An electron around a charged core in a spherical shell: local-energy bounds

In effective atomic units, H = −½∇² − 1/r acts in the 3D continuum region 3 < r < 12, with ψ = 0 on both walls. Bound E, the lowest level with ℓ = 0, from both sides. Levels are counted within that sector.

Bounds, including intermediate ones, are rounded outwards (lower ones down, upper ones up). Gaps and shortfalls come from the printed numbers.

Since −1/r ≥ −1/3, and the lowest level without it is at least 0.06092, E ≥ −0.2725. Removing the walls at r = 3 and 12 lowers every level, to the Coulomb level n = 1, so E ≥ −1²/(2·1²) = −0.5000.

Put r = 3 + 9x and write the radial function as f(x)/r. On 0 < x < 1,
  Hf = [−(1 + 3x)f″ − 54f]/(162 + 486x).
The boundary conditions are f(0) = 0 and f(1) = 0. If f > 0 inside, E lies between the extremes of the local energy e = Hf/f (Barta). For e to stay finite, f needs f″(0) = 0 and f″(1) = 0.

Degree 4 allows:
  f = x(1 − x)(1 + x − x²) = x − 2x³ + x⁴,
  f′ = 1 − 6x² + 4x³,
  f″ = −12x + 12x²,
  (162 + 486x)·Hf = −42x + 24x² + 72x³ − 54x⁴,
  e = (−7 − 3x + 9x²)/(27 + 108x + 54x² − 81x³).
Expand both polynomials in x^j(1 − x)^(3 − j):
j | numerator | denominator | ratio
0 | −7 | 27 | −0.259
1 | −24 | 189 | −0.127
2 | −18 | 351 | −0.051
3 | −1 | 108 | −0.009
The denominators are positive, so f has no other zero and e is a weighted mean of the ratios. Rows 0 and 3, rounded outwards, prove −0.260 ≤ E ≤ −0.009.

Degree 8 does better:
  f = x(1 − x)(9 + 9x − 51x² + 72x³ − 51x⁴ + 19x⁵ − 3x⁶) = 9x − 60x³ + 123x⁴ − 123x⁵ + 70x⁶ − 22x⁷ + 3x⁸,
  f′ = 9 − 180x² + 492x³ − 615x⁴ + 420x⁵ − 154x⁶ + 24x⁷,
  f″ = −360x + 1476x² − 2460x³ + 2100x⁴ − 924x⁵ + 168x⁶,
  (162 + 486x)·Hf = −126x − 396x² + 1272x³ − 1362x⁴ + 1266x⁵ − 1176x⁶ + 684x⁷ − 162x⁸,
  e = (−21 − 87x + 125x² − 102x³ + 109x⁴ − 87x⁵ + 27x⁶)/(243 + 972x − 648x² − 2187x³ + 4455x⁴ − 3618x⁵ + 1458x⁶ − 243x⁷).
Expand both polynomials in x^j(1 − x)^(7 − j):
j | numerator | denominator | ratio
0 | −21 | 243 | −0.08642
1 | −234 | 2673 | −0.08754
2 | −838 | 10287 | −0.08146
3 | −1517 | 17658 | −0.08591
4 | −1524 | 17172 | −0.08875
5 | −868 | 9828 | −0.08832
6 | −272 | 3132 | −0.08685
7 | −36 | 432 | −0.08333
Rows 4 and 2 prove −0.08875 ≤ E ≤ −0.08146. Subdivision sharpens that to −0.08728 ≤ E ≤ −0.08333, with e least near x = 0.68.

The next level in the sector is Δ ≈ 0.182 higher. Polynomials fitted to flatten e about a numerical solution's energy, checked exactly, give:
degree | lower | upper | gap/Δ | seconds
6 | −0.105 | −0.070 | 0.19 | 0.008
8 | −0.08642 | −0.08553 | 0.0049 | 0.009
10 | −0.08609 | −0.08590 | 0.0010 | 0.01
12 | −0.086007 | −0.085989 | 9.9e-5 | 0.02
15 | −0.08599822 | −0.08599773 | 2.7e-6 | 0.03
18 | −0.085997987 | −0.085997971 | 8.8e-8 | 0.03

At E ≈ −0.08600 the eigenfunction's series begins x − 6.68x³ + 13.5x⁴ − 10.9x⁵, and f/9 begins x − 6.67x³ + 13.7x⁴ − 13.7x⁵. The printed f of degree 8 has ⟨r⟩ ≈ 6.875, against 6.887 for the eigenfunction (both uncertified). Its bounds are 0.022 Δ apart, while its mean energy is only 1.4e-5 Δ above E (from unrounded values). The comparison bounds fall short of the best upper bound by 1.0 Δ (potential's minimum) and 2.3 Δ (free atom).

Local-energy bounds on the same level as the outer wall moves:
outer wall's r | lower | upper
9.3 | −0.04740 | −0.04739
11.1 | −0.07871 | −0.07870
12 | −0.08600 | −0.08599
14.7 | −0.09528 | −0.09527